Ten pairs in 20 levels of a triaxial oscillator, with constant pairing

A grain has 20 twofold levels at ε₁, …, ε₂₀ = 0, 1.9, 1.9, 3.8, 4.7, 6.7, 7.6, 8.5, 9.5, 11.4, 11.4, 13.3, 13.3, 14.2, 15.2, 16.2, 17.1, 18.1, 18.1, 19. With b_i† creating a pair in level i and n_i = b_i†b_i = 0 or 1, H = Σ 2ε_i n_i − Σ G_ij b_i†b_j, where G_ij = 0.3 for all i and j. Bound the lowest energy E of 20 electrons that are all paired (184,756 states).

After allowing for any numerical error, bounds are rounded outwards (lower ones down, upper ones up). Gaps come from the printed numbers.

The best single filling of ten levels gives E ≤ 112 − 3 = 109. ⟨H⟩ is linear in the positive matrix P_ij = ⟨b_i†b_j⟩ of trace 10, and a single pair's energies are ≥ −0.50, 3.01, 3.79, 7.21, …, so E ≥ 10·(−0.50) = −5.00. Yang's cap of 10·11/20 = 11/2 on P's eigenvalues gives E ≥ (11/2)·(−0.50) + (9/2)·3.01 ≥ 10.79.

Projected BCS gives E ≤ 107.561 and diagonalization gives E ≤ 107.391, a gain of 1.609 on the single filling, and gaps are shares of that. Minimizing ⟨H⟩ under more and more conditions that every state obeys (⪰ 0 marks a Gram matrix) gives lower bounds:
(1) P ⪰ 0, ⟨n_i⟩ ≤ 1 and Σ⟨n_i⟩ = 10 (210 moments, 80 ms): E ≥ 72.050, gap 2196%. This optimum has |P(1,2)| = 1.00, above √((1 − ⟨n₁⟩)(1 − ⟨n₂⟩)) = √((1 − 1.00)(1 − 1.00)), which (2) forbids.
(2) Holes, ⟨b_i b_j†⟩ ⪰ 0 (210 moments, 80 ms): E ≥ 107.203, gap 12%.
(3) Positive density matrices for all 190 sets of two levels (400 moments, 0.5 s): E ≥ 107.203, no gain to these digits.
(4) ⟨n_i n_j⟩ ⪰ 0 and Σ_j ⟨n_i n_j⟩ = 10⟨n_i⟩ (400 moments, 0.5 s): E ≥ 107.317, gap 4.6%. This optimum violates (5), with the eigenvalue −0.029 at k = 10.
(5) The 40 matrices ⟨m b_i†b_j + (1 − m) b_j b_i†⟩ ⪰ 0, with m = n_k or 1 − n_k and i, j ≠ k (400 moments, 1 s): E ≥ 107.327, gap 4.0%.
At (5), dropping (2) gives 107.279, (3) gives 107.209 and (4) gives 107.303.

Some of the moments at some of these optima (uncertified), beside the trial states':
optimum | (1) | (2) | (4) | (5) | projected BCS | diagonalization
⟨n₁⟩ | 1.00 | 1.00 | 1.00 | 1.00 | 1.00 | 1.00
⟨n₇⟩ | 1.00 | 0.97 | 0.98 | 0.98 | 0.98 | 0.98
⟨n₈⟩ | 1.00 | 0.95 | 0.97 | 0.97 | 0.97 | 0.97
⟨n₉⟩ | 1.00 | 0.90 | 0.95 | 0.95 | 0.94 | 0.95
⟨n₁₀⟩ | 0.24 | 0.50 | 0.48 | 0.48 | 0.48 | 0.48
⟨n₁₁⟩ | 0.24 | 0.50 | 0.48 | 0.48 | 0.48 | 0.48
⟨n₁₂⟩ | 0.11 | 0.06 | 0.05 | 0.05 | 0.05 | 0.04
⟨n₁₃⟩ | 0.11 | 0.06 | 0.05 | 0.05 | 0.05 | 0.04
⟨n₁₄⟩ | 0.08 | 0.04 | 0.03 | 0.03 | 0.03 | 0.03
⟨n₂₀⟩ | 0.03 | 0.01 | 0.01 | 0.01 | 0.01 | 0.01
P(10,1) | 0.49 | 0.03 | 0.03 | 0.03 | 0.03 | 0.03
P(10,9) | 0.49 | 0.21 | 0.12 | 0.13 | 0.15 | 0.13
P(10,11) | 0.24 | 0.50 | 0.47 | 0.44 | 0.40 | 0.43
P(10,12) | 0.16 | 0.16 | 0.12 | 0.13 | 0.14 | 0.13
P(10,20) | 0.08 | 0.05 | 0.04 | 0.04 | 0.05 | 0.04
P's top eigenvalue | 10.00 | 1.72 | 1.49 | 1.49 | 1.48 | 1.45

So E is 107.327 to 107.391, with the lower bound from step (5), whose own certificate isn't printed. Other sectors are bounded by separate runs of step (5) and of the trial states. With levels 10 and 11 blocked by single electrons (energy 11.4 + 11.4) and nine pairs in the rest, the total is 108.766 to 108.773. Breaking that pair changes the energy by 1.375 to 1.446, against 0 without interaction. With levels 9 and 11 blocked by single electrons (energy 9.5 + 11.4) and nine pairs in the rest, the total is 110.550 to 110.563. Breaking that pair changes the energy by 3.159 to 3.236, against 1.9 without interaction.